Delsarte–Yudin bounds for 46 particles on the sphere S² with the logarithmic repulsion −ln r

N = 46 classical particles lie on the unit sphere in ℝ³, and r is the chord between two. The energy E sums −ln r over all 1035 pairs, and E₀ is its minimum.

Bounds are rounded outwards (lower ones down, upper ones up). Gaps come from the printed bounds, and shares of the gap are rounded so that they add up.

With t = x·y = 1 − r²/2, a pair has f(t) = −½ ln(2 − 2t). The zonal polynomials of S² are P₁ = t, P₂ = (3t² − 1)/2, P₃ = (5t³ − 3t)/2, P₄ = (35t⁴ − 30t² + 3)/8, P₅ = (63t⁵ − 70t³ + 15t)/8, P₆ = (231t⁶ − 315t⁴ + 105t² − 5)/16, … By the addition theorem, each structure factor S_k = 1 + (1/23) Σ_pairs P_k(t) is a sum of squares. For h = Σ c_k P_k,
E = 1058 c₀ − 23 h(1) + Σ_pairs (f − h) + 23 Σ_(k≥1) c_k S_k,
so E₀ ≥ 1058 c₀ − 23 h(1) if h ≤ f and c₁, c₂, … ≥ 0.

Where should h touch f? The uniform moments are ⟨t^j⟩ = 0, 1/3, 0, 1/5, 0, 1/7, 0, 1/9, 0, … If S₁ to S_m vanished, a particle's 45 partners would have Σ t^j = 46⟨t^j⟩ − 1 = −1, 43/3, −1, 41/5, −1, 39/7, −1, 37/9, −1, … up to j = m. Rule m, the Gauss or Radau quadrature for these sums, puts w partners at each root t of a polynomial. As f's derivatives are nonnegative, its Hermite interpolant there is an h ≤ f. Each has c_k ≥ 0, and proves E₀ ≥ 23 Σ w f. The last column is the rule's own 1 + Σ w P_(m+1)(t), which no real configuration can make negative. The table skips some m, and its entries are calculated from the unrounded t and w.
m | polynomial | t (w) | f(t) | lower bound | S_(m+1)
1 | 45t + 1 | −0.022 (45) | −0.3576 | −371 | −21
2 | (t + 1)(33t − 10) | −1 (11.23), 10/33 (33.77) | −0.6931, −0.1661 | −308.1 | −23
3 | 63t² + 3t − 20 | −0.588 (22.44), 0.540 (22.56) | −0.5777, 0.04183 | −276.5 | −16
4 | (t + 1)(50t² − 17t − 10) | −1 (4.98), −0.308 (22.97), 0.648 (17.06) | −0.6931, −0.4810, 0.1761 | −264.4 | −16
5 | 185t³ + 15t² − 105t − 3 | −0.781 (12.41), −0.028 (19.88), 0.729 (12.71) | −0.6352, −0.3606, 0.3054 | −256.92 | −12
7 | 525t⁴ + 70t³ − 420t² − 30t + 39 | −0.866 (7.7), −0.365 (14.45), 0.292 (14.54), 0.806 (8.31) | −0.6586, −0.5020, −0.1740, 0.4725 | −251.35 | −9.4
9 | 1323t⁵ + 315t⁴ − 1330t³ − 210t² + 255t + 15 | −0.912 (5.12), −0.566 (10.37), −0.057 (12.42), 0.459 (10.75), 0.837 (6.34) | −0.6706, −0.5708, −0.3743, −0.03909, 0.5618 | −249.820 | −5.8
10 | (t + 1)(924t⁵ − 105t⁴ − 840t³ + 70t² + 140t − 5) | −1 (1.16), −0.821 (6.7), −0.443 (10.27), 0.035 (11.28), 0.499 (9.63), 0.843 (5.94) | −0.6931, −0.6462, −0.5300, −0.3286, −0.001020, 0.5798 | −249.631 | −3.2
11 | 1155t⁶ + 693t⁵ − 1260t⁴ − 630t³ + 315t² + 105t − 10 | −0.947 (3.11), −0.727 (6.89), −0.364 (9.59), 0.080 (10.45), 0.513 (9.13), 0.845 (5.82) | −0.6797, −0.6198, −0.5017, −0.3051, 0.01363, 0.5851 | −249.587 | 3.4
At m = 12, the rule has a root outside (−1, 1). Rule 11 has S₁₃ = 11, S₁₄ = −2.6, S₁₅ = −3.3, S₁₆ = 1.7, S₁₇ = −0.71.

For an explicit h of degree 5, round the nodes to −0.8, −0.8, 0, 0, 0.7, 0.7 (doubled where h is tangent). Calculated unrounded and shown to 5 decimals, f's divided differences are
order 0: −0.64047, −0.64047, −0.34657, −0.34657, 0.25541, 0.25541
order 1: 0.27778, 0.36737, 0.5, 0.85998, 1.66667
order 2: 0.11199, 0.16579, 0.51426, 1.15241
order 3: 0.06726, 0.23231, 0.91164
order 4: 0.11004, 0.45289
order 5: 0.22857
h = −0.64047 + 0.27778(t + 0.8) + 0.11199(t + 0.8)² + 0.06726(t + 0.8)²t + 0.11004(t + 0.8)²t² + 0.22857(t + 0.8)²t²(t − 0.7)
= −0.34657 + 0.5t + 0.18762t² + 0.1336t³ + 0.31575t⁴ + 0.22857t⁵
= −0.22088 + 0.67812 P₁ + 0.30551 P₂ + 0.15503 P₃ + 0.07217 P₄ + 0.02902 P₅.
Here f − h = (t + 0.8)²t²(t − 0.7)² f⁽⁶⁾(ξ)/720 ≥ 0, h(1) = 1.01897 and E₀ ≥ −257.2.

Rule 11 violates S₁₄ ≥ 0. Linear programs go further, with h ≤ f proved in interval arithmetic.
degree | k > 11 held at S_k ≈ 0 | nearest shells t (w) with w ≥ 0.01, uncertified | lower bound | next S_k ≤ −0.002 (k ≤ 32) | seconds
14 | 14 | 0.083 (10.36), 0.514 (9.1), 0.845 (5.82) | −249.585 | S₁₅ = −5.8 | 0.05
15 | 14, 15 | 0.105 (9.52), 0.518 (8.94), 0.845 (5.8) | −249.579 | S₁₆ = −4.8 | 0.06
16 | 14, 15, 16 | 0.152 (7.15), 0.522 (8.68), 0.845 (5.77) | −249.574 | S₁₇ = −5.4 | 0.06
17 | 14, 15, 16, 17 | 0.26 (3.89), 0.531 (8.1), 0.846 (5.74) | −249.567 | S₁₈ = −4.5 | 0.06
32 | 14, 15, 16, 17, 18, 19, 20, 23, 24, 28, 29, 30, 31, 32 | 0.436 (4.89), 0.568 (4.86), 0.847 (5.67) | −249.5555 | – | 0.1

The best of 1000 numerical descents has, numerically, the point group T, 5 kinds of site (12 + 12 + 12 + 6 + 4) and the Delaunay coordinations 5 (×12), 6 (×34), with t from −1 to 0.868. Its verified energy gives −249.5555 ≤ E₀ ≤ −249.4558. Random positions average −199.91, so the correlation energy (the amount that the upper bound saves) is 49.55. Relative to the correlation energy, the gap is 245% at degree 1, 118% at 2, 55% at 3, 30% at 4, 15% at 5, 3.8% at 7, 0.74% at 9, 0.35% at 10, 0.26% at 11, 0.26% at 14, 0.25% at 15, 0.24% at 16, 0.22% at 17 and 0.20% at 32.

Of the remaining gap of 0.0997, Σ (f − h) supplies 42.0% (all shares are uncertified, and from unrounded values). Here the trial's pairs are assigned to the relaxed optimum's nearest shell in t, for the first 7 of 14:
r | partners, relaxed | partners, trial | share of gap
0.554 | 5.67 | 5.74 | 39.5%
0.929 | 4.86 | 4.43 | 1.7%
1.062 | 4.89 | 2.87 | under 0.1%
1.096 | 0.17 | 2.87 | 0.1%
1.348 | 7.69 | 7.3 | 0.6%
1.490 | 3.98 | 4.17 | 0.1%
1.630 | 1.17 | 2.87 | under 0.1%
The S_k supply 58.0%, with 19.0% from those that the next table leaves out. Forbidding P_k at degree 32 adds the last column to the relative gap. A 0 means zero within the solvers' tolerance.
k | c_k | relaxed S_k | trial S_k | share of gap | loss
1 | 0.718 | 0 | 0 | 0% | 754%
2 | 0.366 | 0 | 0 | 0% | 208%
9 | 0.00909 | 0 | 0.042 | 8.7% | 1.3%
10 | 0.00355 | 0 | 0.048 | 4.0% | 0.42%
11 | 0.000893 | 0 | 0.79 | 16.2% | 0.067%
12 | 0 | 6.2 | 5.9 | 0% | 0
13 | 0 | 4.6 | 2.6 | 0% | 0
14 | 0.000285 | 0 | 0.38 | 2.5% | 0.027%
15 | 0.000515 | 0 | 0.64 | 7.6% | 0.032%

No slack term can exceed the gap, so a ground state has every r ≥ 0.29 (by interval bounds on the last f − h; the trial's least is 0.515) and S₁ ≤ 0.0997/(23c₁) ≤ 0.0061, or |Σx| ≤ 0.53.